The saturation field of the spin-(½, 1) XXZ bond-alternating chain with single-ion anisotropy

Each cell n ∈ ℤ has spins aₙ and bₙ of lengths ½ and 1 (ħ = 1), and

H = H₀ − h Sᶻ_total, with H₀ = Σₙ [aˣₙbˣₙ + aʸₙbʸₙ + 2 aᶻₙbᶻₙ − (bˣₙaˣₙ₊₁ + bʸₙaʸₙ₊₁) − 2 bᶻₙaᶻₙ₊₁ − 0.5 (bᶻₙ)²].

Bracket h_sat, the least h at which the polarized state is a ground state.

Bounds and percentage ranges are rounded outwards (lower ends down, upper ends up), but values after ≈ are rounded to the nearest. Excesses come from the printed numbers.

The polarized state has ⟨H₀⟩ = 2 × 1/2 − 2 × 1/2 − 0.5 × 1 = −0.5 per cell. A magnon (one spin lowered by a step) of momentum k costs an eigenvalue of h + T, where the Hermitian matrix T has

T_aa = 0, T_bb = 0.5, T_ab = √2 (0.5 − 0.5 e^(−ik)).

With u = cos k, det(h + T) = h² + 0.5h + u − 1. This is h(h + 0.5) at k = 0 and h² + 0.5h − 2 at k = π. Over all k, the largest root in h occurs at k = π. Below it a magnon lowers the energy, so h_sat ≥ h₁ = (−1 + √33)/4 ≈ 1.18614.

For each spin let ν = s − Sᶻ and β = S⁺/√(2s). Then, summing the quadratic form over sites, H = const + β†(h + T)β + V, with

V = Σₙ [2 ν(aₙ)ν(bₙ) − 2 ν(bₙ)ν(aₙ₊₁) + (h − 0.5) ν(bₙ)(ν(bₙ) − 1)/2].

Magnons attract through ν(bₙ)ν(aₙ₊₁), so h₁ might not suffice.

N magnons that change H₀ by E prove h_sat ≥ −E/N. A site named twice is lowered twice. On Bloch sums of the magnon pairs a₁a₂, b₁b₁, b₁a₂ and b₁b₂ with momentum π, H₀ changes by [[0, 0, 0.5√2, 0], [0, 0, −0.5√2, 0], [0.5√2, −0.5√2, −1.5, 0.5√2], [0, 0, 0.5√2, 1]], with lowest level at most −2.1293, so h_sat ≥ 1.0646, not yet above h₁. Each row below limits the span from the first magnon to the last, in sites ordered a₁, b₁, a₂, …, which cramps the larger N.

N | greatest span | states | momentum | mean span | h_sat ≥ | above h₁?
2 | 48 | 97 | 0 | 2.5 | 1.21747 | yes
3 | 24 | 600 | π | 1.1 | 1.41137 | yes
4 | 12 | 644 | 0 | 7.1 | 1.34218 | yes
5 | 8 | 404 | π | 5.8 | 1.31197 | yes
6 | 6 | 144 | 0 | 5.0 | 1.40752 | yes

The three magnons favour b₁b₁a₂ (94%), a₁b₁a₂ (2.6%) and b₁b₁b₂ (2.6%), with the rest spread over other configurations.

From above, H is the sum of the translates of

K = aˣ₂bˣ₂ + aʸ₂bʸ₂ + 2 aᶻ₂bᶻ₂ − (bˣ₁aˣ₂ + bʸ₁aʸ₂) − 2 bᶻ₁aᶻ₂ − (1/4) [(bᶻ₁)² + (bᶻ₂)²] − h[aᶻ₂ + (1/2) (bᶻ₁ + bᶻ₂)],

whose polarized state lies below all its states with 1, 2, 3 and 4 magnons beyond h ≈ 2.047, 2.1185, 1.094 and 0.531 respectively (no larger number needs more than the highest of these), so h_sat ≤ 2.119. Longer runs of sites, and added terms that cancel between translates, give these upper bounds:

best cluster tried of each length | equal shares | best terms added | excess over 1.41137 | time
b₁a₂b₂ | 2.119 | 1.432 | 1.5% | 0.05 s
a₁…b₂ | 2.160 | 1.4205 | 0.65% | 0.07 s
b₁…b₃ | 1.838 | 1.4140 | 0.19% | 0.2 s
b₁…a₄ | 2.152 | 1.4139 | 0.18% | 0.2 s
b₁…b₄ | 1.713 | 1.41186 | 0.035% | 2 s

So 1.41137 ≤ h_sat ≤ 1.41186, which exceeds h₁ by 18.9 to 19.1%. The lower bound comes from the row with N = 3 and greatest span 24, and the upper from the row b₁…b₄, by separate certificates that are not printed.

With coupling g on (bᶻₙ)², and 2, 3 and 4 magnons kept within spans of only 32, 16 and 10 sites, which can understate or hide their binding:

g | h₁ | reached at | from 2 to 4 magnons | best upper bound on b₁…a₄
−0.25 | (−1 + √129)/8 ≈ 1.2947 | k = π | 1.4181 (N = 3) | 1.4236
−0.75 | (−3 + √137)/8 ≈ 1.0881 | k = π | 1.4063 (N = 3) | 1.4078
−1 | 1 | k = π | 1.4022 (N = 3) | 1.4031
−1.5 | (−3 + √41)/4 ≈ 0.8508 | k = π | 1.3954 (N = 3) | 1.3959
−2 | −1 + √3 ≈ 0.7321 | k = π | 1.3899 (N = 3) | 1.3903